Slowest relaxation of a stirred mixture of 3 species

N particles react by
A + B ⇌ A + C, k = 1 forward, 1 back
A + C ⇌ B + C, k = 1 forward, 1 back
at rates k·nn′/N, or k·n(n − 1)/N for like reactants. Bound the master equation's least nonzero decay rate Δ, over all compositions, as N → ∞.

All bounds are rounded outwards (lower ones down, upper ones up). The percentage width comes from the printed bounds.

Write dp/dt = −Hp/N. Detailed balance holds at A:B:C = 1:1:1, so H is similar to a sum of positive terms hᵢⱼ, one for each pair of particles. Two particles: H = [[1,−1,0], [−1,2,−1], [0,−1,1]] on AB,AC,BC; and H = 0 on any other pair. So a pair term has norm 3.

Upper bounds. The fractions obey a′ = −ac + bc, b′ = −ab + 2ac − bc, c′ = ab − ac. Near an equilibrium, linear observables are eigenfunctions up to an error of order 1/√N, so each nonzero eigenvalue x of the linearized dynamics is at least Δ. Among the species present, its matrix is minus the Jacobian. For absent species it is instead minus the rate matrix of one such particle in that background, which counts as lost when a reaction leaves two of them. For example, by composition A:B:C,
1:0:0 has [[0,0,0], [0,1,−1], [0,−1,2]], x(x² − 3x + 1) = 0, so Δ ≤ (3 − √5)/2 ≤ 0.3820.
0:1:0 has [[1,0,0], [0,0,0], [0,0,1]], x(x − 1)² = 0, so Δ ≤ 1.
0:0:1 has [[2,−1,0], [−1,1,0], [0,0,0]], x(x² − 3x + 1) = 0, so Δ ≤ (3 − √5)/2 ≤ 0.3820.
1:1:1 has [[1,−1,0], [−1,2,−1], [0,−1,1]]/3, x(3x − 1)(x − 1) = 0, so Δ ≤ 1/3.

Lower bounds. H² sums products of pair terms that coincide (≥ 0), share one particle (T) or are disjoint (R ≥ 0). If T + tR ≥ κH for n particles and some fixed t, averaging over the n-subsets of N particles gives T + tR(n − 3)/(N − 3) ≥ κH(N − 2)/(n − 2). For large N the left side is at most H², so Δ ≥ κ/(n − 2). For n = 3, κ is the least generalized eigenvalue away from the zero mode. On the class of connected states on which H acts:
AAB,AAC,ABB,ABC,ACC,BBC,BCC: H = [[2,−2,0,0,0,0,0], [−2,4,0,−1,0,0,0], [0,0,2,−1,0,0,0], [0,−2,−2,4,−2,−2,0], [0,0,0,−1,4,0,−2], [0,0,0,−1,0,2,0], [0,0,0,0,−2,0,2]], T = [[4,−6,0,1,0,0,0], [−6,10,2,−5,2,2,0], [0,2,2,−3,2,0,0], [2,−10,−6,14,−10,−6,2], [0,2,2,−5,10,2,−6], [0,2,0,−3,2,2,0], [0,0,0,1,−6,0,4]], (κ − 1)(κ² − 2κ − 1)(κ³ − 5κ² + 3κ + 5) = 0, κ = −0.7093
That proves nothing.

Lower bounds on Δ as n grows. Knabe's version uses only the n-particle gap ε and the pair term's norm, and the other columns are κ/(n − 2):
n | largest matrix | gap ε of H ≥ | Knabe (ε − 3)/(n − 2) | t = 0 | t = 1 | t = 100 | seconds
3 | 7 | 0.7639 | none | fails (≈ −0.71) | fails (≈ −0.71) | fails (≈ −0.71) | 0.01
4 | 12 | 0.889 | none | fails (≈ −0.41) | fails (≈ −0.26) | 0.0731 | 0.01
5 | 18 | 1.068 | none | fails (≈ −0.26) | fails (≈ −0.065) | 0.194 | 0.01
7 | 33 | 1.547 | none | fails (≈ −0.094) | 0.0675 | 0.293 | 0.02
10 | 63 | 2.497 | none | 0.00401 | 0.164 | 0.3283 | 0.03
15 | 133 | 4.312 | 0.100 | 0.0453 | 0.245 | 0.3317 | 0.07
25 | 348 | 7.722 | 0.205 | 0.0728 | 0.289 | 0.33251 | 0.6

So 0.33251 ≤ Δ ≤ 1/3, a width of 0.25% of the upper bound. A worst state (uncertified) at n = 25, t = 100 has mean composition 34:32:34%, against 33:33:33% (100% in all before rounding) for the best equilibrium above.